Fermions at fillings 1/3, 4/9 and 3/4 of the lowest Landau level, with V₁ = 1, V₃ = 0.1, V₅ = 1 and V₇ = 0.5

Spin-polarized fermions on the infinite plane are confined to the lowest Landau level, with ν particles per flux quantum. A pair with relative angular momentum m costs Vₘ, with V₁ = 1, V₃ = 0.1, V₅ = 1 and V₇ = 0.5, and all others zero. We bound e, the least energy per particle, in this projected model.

Bounds are rounded outwards: lower ones down, and upper ones (the trial states' energies) up. Gaps and percentages come from the printed numbers.

The guiding centres Rⱼ have a structure factor s = ⟨|Σⱼ exp(ik·Rⱼ)|²⟩/N ≥ 0, averaged over angles and without the mean density's peak. Write x = k² and [f] = ∫s f exp(−x/2) dx. A particle has on average aₘ = 2ν − 2(−1)ᵐ + [Lₘ] ≥ 0 partners of relative angular momentum m, with Laguerre's Lₘ(x). The statistics make aₘ = 0 for even m. Pairs of holes can't be negative in number either, so aₘ ≥ 8 − 4/ν for odd m. With U = L₁ + 0.1L₃ + L₅ + 0.5L₇ = 13/5 − (49/5)x + (52/5)x² − (23/5)x³ + (15/16)x⁴ − (23/240)x⁵ + (7/1440)x⁶ − (1/10080)x⁷, e = ½ΣVₘaₘ = 2.6ν + 2.6 + [U]/2. Since s ≥ 0, any W ≤ U has [W] ≤ [U]. A certificate is a W whose moment the constraints bound from below. Interval arithmetic proves each inequality for all x > 0.

Those are the pair constraints. For three-fermion operators O, ⟨O†O + OO†⟩ ≥ 0 gives matrix conditions on the same unknowns. T2 is for a pair with odd m and a hole with angular momentum j about it, up to some m + j. Its diagonal is aₘ/4 + [ψ] ≥ 1, where ψ = 2(i!/(i + l)!) xˡ Lᵢ⁽ˡ⁾(x)² exp(−x/2), i = min(m, j) and l = |m − j|. T1 is for three particles, up to some total angular momentum, and starts with 3a₁ + a₃ ≥ 16 − 16/(3ν).

ν = 1/3.
W = −0.286L₀ + 0.805L₁ − 0.151L₂ − 0.072L₄ + 0.952L₅ − 0.034L₆ + 0.481L₇ − 0.008L₈ + 0.001L₁₀ + 0.001L₁₁ = 1.689 − 8.095x + 18.404x²/2 − 25.224x³/6 + 20.993x⁴/24 − 11.115x⁵/120 + 3.781x⁶/720 − 0.867x⁷/5040 + 0.202x⁸/40320 − 0.065x⁹/362880 + 0.012x¹⁰/3628800 − 0.001x¹¹/39916800 ≤ U

x | 0.5 | 1 | 1.6 | 4.7 | 7 | 11.7 | 15
U | −0.219 | −0.554 | −0.080 | −6.256 | −3.729 | −6.966 | −221
W | −0.532 | −0.621 | −0.081 | −6.258 | −3.934 | −7.051 | −224

So [W] = −5.578 − 3.378ν + 0.805a₁ + 0.952a₅ + 0.481a₇ + 0.001a₁₁, and e ≥ 52/15 − 3.352 = 43/375.

ν = 4/9. Use T2 for m = 5 and j = 1, with ψ = (1/60)x⁴(5 − x)² exp(−x/2). The optimum with pair constraints alone violates it, with a₅/4 + [ψ] = 0.502.
W = −2.6L₀ − 1.38L₂ − 0.71L₄ + 0.32L₅ − 0.29L₆ + 0.5L₇ + 1.28ψ = −4.16 + 2.24x + 3.71x²/2 − 12.06x³/6 + 14.04x⁴/24 − 9.08x⁵/120 + 3.21x⁶/720 − 0.5x⁷/5040 + 1.28ψ ≤ U

x | 0.5 | 1 | 2.5 | 5.2 | 7 | 10 | 18.3
U | −0.219 | −0.554 | −0.386 | −6.931 | −3.729 | 5.314 | −2040
W | −2.772 | −1.354 | −0.390 | −6.942 | −5.155 | −20.72 | −2040

So [W] = −10.32 + 8.32ν + 0.5a₇ + 1.28(a₅/4 + [ψ] − 1), and e ≥ 169/45 − 149/45 = 4/9.

ν = 3/4.
W = −0.35L₀ + 0.79L₁ − 0.16L₂ − 0.07L₄ + 0.97L₅ − 0.02L₆ + 0.5L₇ = 1.66 − 8.42x + 19.32x²/2 − 26.52x³/6 + 21.98x⁴/24 − 11.35x⁵/120 + 3.48x⁶/720 − 0.5x⁷/5040 ≤ U

x | 0.5 | 1 | 1.9 | 4 | 6.6 | 10 | 15.5
U | −0.219 | −0.554 | 0.037 | −4.448 | −5.137 | 5.314 | −320
W | −0.633 | −0.694 | 0.030 | −4.568 | −5.208 | 4.730 | −324

So [W] = −131/60 + 0.79(a₁ − 8/3) + 0.97(a₅ − 8/3) + 0.5(a₇ − 8/3), and e ≥ 4.55 − 131/120 = 83/24.

Upper bounds come from Hartree–Fock states. Uniform occupation gives 2νΣVₘ, and each density wave adds its direct energy less its exchange. Laughlin's 1/p state has aₘ = 0 for m < p, so its energy is at most the largest that the constraints then allow. Two crystals that converged poorly are left out.

State | ν = 1/3 | ν = 4/9 | ν = 3/4
uniform occupation | 1.74 | 2.32 | 3.900
stripes | 1.13 (period 3) | 1.76 (period 3) | 3.706 (period 3)
triangular Wigner crystal | 1.63 | 1.88 | –
triangular crystal of 2-particle bubbles | 1.45 | – | 3.743 (of holes)
triangular crystal of 3-particle bubbles | 1.25 | 1.97 | 3.749 (of holes)
triangular crystal of 4-particle bubbles | 1.33 | 1.94 | 3.840 (of holes)
Laughlin fluid | 2.00 (1/3) | – | –
domains of Laughlin's 1/3 and 2/3 | – | 2.80 | –

Optimized lower bounds follow, first from the pair constraints up to a given m, and last with one group of them left out.

Constraints | ν = 1/3 | ν = 4/9 | ν = 3/4 | Time
m ≤ 7 | 0.08 | 0.21 | 3.466 | 0.03 s
m ≤ 11 | 0.11 | 0.22 | 3.481 | 0.04 s
m ≤ 15 | 0.11 | 0.22 | 3.482 | 0.05 s
m ≤ 19 | 0.12 | 0.22 | 3.483 | 0.07 s
pairs and T1 to 15 | 0.12 | 0.84 | 3.483 | 0.1 s
pairs and T2 to 4 | 0.12 | 0.22 | 3.483 | 0.09 s
pairs and T2 to 10 | 0.19 | 1.00 | 3.485 | 0.3 s
pairs and T1 to 15 and T2 to 16 | 0.26 | 1.08 | 3.488 | 1.1 s
m ≤ 19 without aₘ ≥ 0 | −1.15 | −0.09 | 3.483 | –
m ≤ 19 without hole pairs | – | – | 2.822 | –

With gaps relative to the best trial energy:
At ν = 1/3, 0.26 ≤ e ≤ 1.13 (77%); T1 and T2 close 14% of the gap that pairs leave.
At ν = 4/9, 1.08 ≤ e ≤ 1.76 (39%); T1 and T2 close 56% of the gap that pairs leave.
At ν = 3/4, 3.488 ≤ e ≤ 3.706 (5.9%); T1 and T2 close 2.2% of the gap that pairs leave.

The first amplitudes at the relaxations' optima are uncertified, and 0 means under 0.0005.

m | 1 | 3 | 5 | 7
ν = 1/3: aₘ with pair constraints | 0 | 2.45 | 0 | 0
with T1 and T2 | 0 | 2.79 | 0.25 | 0
in the best trial state | 0.64 | 1.83 | 0.85 | 1.14
ν = 4/9: aₘ with pair constraints | 0 | 4.49 | 0 | 0
with T1 and T2 | 0.64 | 3.02 | 0.90 | 0.65
in the best trial state | 1.11 | 2.29 | 1.41 | 1.54
ν = 3/4: aₘ with pair constraints | 2.67 | 3.00 | 2.67 | 2.67
with T1 and T2 | 2.67 | 3.11 | 2.67 | 2.67
in the best trial state | 2.80 | 3.14 | 2.82 | 2.96